Frustrated array of π junctions on the zigzag chain: moment bootstrap

On the infinite zigzag chain (short bonds join i to i + 1, and long bonds i to i + 2), each site has a phase θ and an integer charge n = −i∂/∂θ. A site has 2 short bonds and 2 long bonds. With θ_ij = θ_i − θ_j,
H = ½ Σ n_i² + (1/3) Σ_short cos θ_ij + (1/6) Σ_long cos θ_ij.
Bound the ground-state energy per site, e.

Bounds and proved ranges are rounded outwards (lower ends down, upper ends up). Gaps come from the rounded bounds.

A first lower bound is an uncertainty relation. Let C + iS = −(1/3) Σ_short exp i(θ − θ_j) − (1/6) Σ_long exp i(θ − θ_j) around a site, so that C² + S² ≤ 1. For A = n − i(0.6)S, A†A ≥ 0 reads n² ≥ 0.6C − 0.36S². A site's energy is at least ½n² − ½C ≥ 0.18C² − 0.2C − 0.18, so e ≥ −53/225.

Trial states give the upper bounds 0 from mean-field theory, which has n = 0; −0.03709 from a product of clusters of 4 sites; −0.02645, −0.04727, −0.04900 and −0.04907 from matrix-product states of bond dimension 2, 4, 8 and 12.

The bootstrap works with the moments of a large periodic lattice's ground state, which stays a ground state when averaged over the space group, complex conjugation, the global phase and (θ, n) → (−θ, −n). Let 1 be a neighbour of site 0 across a short bond and 2 be a neighbour across a long bond, with a prime for another such neighbour, and average over the choices. Products are Weyl-ordered. Then
e = ½⟨n²⟩ + (1/3)⟨cos(θ₀ − θ₁)⟩ + (1/6)⟨cos(θ₀ − θ₂)⟩.
Minimizing this under constraints that the ground state obeys gives a lower bound. For any operators O, the matrix ⟨O†O′⟩ is positive (positivity), and ⟨[H, O]⟩ = 0 (stationarity). As no O can lower the energy, the matrix G(O, O′) = ½⟨O†[H, O′] + O′†[H, O]⟩ is positive too (stability). For example,
⟨[H, n₀ exp i(θ₀ − θ₁)]⟩ = 1/6 + (1/6)⟨cos(θ₁ − θ₁′)⟩ + (1/6)⟨cos(θ₁ − θ₂)⟩ − ⟨n₀n₁ cos(θ₀ − θ₁)⟩ + ⟨n₀² cos(θ₀ − θ₁)⟩ − (1/6)⟨cos(2θ₀ − 2θ₁)⟩ − (1/6)⟨cos(2θ₀ − θ₁ − θ₁′)⟩ − (1/6)⟨cos(2θ₀ − θ₁ − θ₂)⟩ = 0
⟨[H, n₀ exp i(θ₀ − θ₂)]⟩ = 1/12 + (1/3)⟨cos(θ₁ − θ₂)⟩ + (1/12)⟨cos(θ₂ − θ₂′)⟩ − ⟨n₀n₂ cos(θ₀ − θ₂)⟩ + ⟨n₀² cos(θ₀ − θ₂)⟩ − (1/12)⟨cos(2θ₀ − 2θ₂)⟩ − (1/3)⟨cos(2θ₀ − θ₁ − θ₂)⟩ − (1/12)⟨cos(2θ₀ − θ₂ − θ₂′)⟩ = 0
G(n, n) = −(1/3)⟨cos(θ₀ − θ₁)⟩ − (1/6)⟨cos(θ₀ − θ₂)⟩
G(exp(iθ), exp(iθ)) = 1/2
G(n exp(iθ), n exp(iθ)) = 1/8 + (3/2)⟨n²⟩ − (1/3)⟨cos(θ₀ − θ₁)⟩ − (1/6)⟨cos(θ₀ − θ₂)⟩
G(exp(iθ), n exp(iθ)) = 1/4 + ⟨n²⟩

The first rung is positivity for the operators 1, n₀, and n_j and exp ±iθ_0j for the 4 neighbours j of site 0. Later rungs add stationarity and stability, which grow with the moments in use, and these groups of operators (not counting any that the first rung has):
phases (29 operators): exp iθ within seven steps
far (42 operators): n and exp iθ_ij on bonds with an end within two steps
two-step (20 operators): exp iθ_ik for two-step paths ijk that contain site 0
doubles (44 operators): exp 2iθ_ij on bonds at site 0, and exp ±i(θ_ji + θ_jk) for paths ijk that contain site 0
kicks (26 operators): exp iθ_i times 1, n_i, n_j or exp iθ_ij on the same bonds
currents (16 operators): n_i exp ±iθ_ij there
Each dual certificate is checked in interval arithmetic. Its residual is controlled by a priori bounds from ⟨n²⟩ ≤ 1.0, which holds because e is at most the energy of n = 0.

Each row keeps the earlier constraints. Where there was a choice, the first column shows the gap that each candidate would leave, and the best was taken. Gaps to −0.04907 are relative to the best trial state's gain over the state n = 0, which is 0.04907.
gap if added | added | moments | largest matrix | e ≥ | gap | seconds (other candidates excluded)
– | first rung | 15 | 14 | −0.09875 | 101% | 0.01
phases 101%, far 92%, two-step 62%, doubles 49%, kicks 33%, currents 34%, stationarity 101%, stability 101% | kicks | 50 | 26 | −0.06519 | 33% | 0.01
phases 29%, far 33%, two-step 32%, doubles 31%, currents 33%, stationarity 31%, stability 32% | phases | 122 | 50 | −0.06315 | 29% | 0.03
far 29%, two-step 28%, doubles 25%, currents 29%, stationarity 27%, stability 27% | doubles | 255 | 58 | −0.06152 | 25% | 0.08
far 22%, two-step 21%, currents 13%, stationarity 24%, stability 25% | currents | 273 | 74 | −0.05558 | 13% | 0.2
far 11%, two-step 7.9%, stationarity 13%, stability 12% | two-step | 344 | 94 | −0.05297 | 7.9% | 0.2
far 7.1%, stationarity 7.5%, stability 7.7% | far | 533 | 130 | −0.05253 | 7.1% | 0.5
stationarity 6.6%, stability 7.0% | stationarity | 533 | 130 | −0.05233 | 6.6% | 0.5
– | stability | 1149 | 130 | −0.05197 | 5.9% | 2
The last rung has 129 stationarity equations. Its gap is 11% without currents, 9.7% without doubles, 8.6% without two-step, 7.0% without stationarity, 6.6% without stability, 6.6% without far, 6.0% without kicks and 6.0% without phases.

Some optimal moments of the first and last rungs follow. They are uncertified, and quantities at an optimum use their unrounded values. Extremizing a moment on the last rung, with the energy held below the best trial state's, proves a range for it. A dash marks a first-rung moment that isn't in e.
moment | first rung | last rung | proved range
⟨n²⟩ | 0.092 | 0.083 | 0.062 to 0.109
⟨cos(θ₀ − θ₁)⟩ | −0.299 | −0.217 | −0.255 to −0.179
⟨cos(θ₀ − θ₂)⟩ | −0.27 | −0.13 | −0.20 to −0.03
⟨n₀n₁⟩ | – | −0.029 | −0.043 to −0.018
⟨cos(2θ₀ − 2θ₁)⟩ | – | 0.014 | −0.014 to 0.043
At the last optimum, G(exp(iθ), n exp(iθ))² ≤ G(exp(iθ), exp(iθ)) G(n exp(iθ), n exp(iθ)) reads 0.333² ≤ 0.500 × 0.343. In all, −0.05197 ≤ e ≤ −0.04907. Fitted to the last rung's moments, the operator A ≈ n₀ + 0.28i Σ_short sin θ_0j + 0.15i Σ_long sin θ_0j + 0.012i Σ_short sin 2θ_0j + 0.0061i Σ_long sin 2θ_0j has ⟨A†A⟩ = 0.0026 before rounding, against 0.083 for its first term alone, so its square is a nearly tight constraint.

With kicks, phases, doubles, currents and two-step added, at other Josephson couplings:
factor | e ≥ | trial state's e | ⟨n²⟩
1/4 | −0.003989 | −0.003936 | 0.0057 to 0.0092
1/2 | −0.01493 | −0.01439 | 0.017 to 0.037
2 | −0.170 | −0.151 | 0.09 to 0.34
4 | −0.475 | −0.422 | 0.17 to 0.71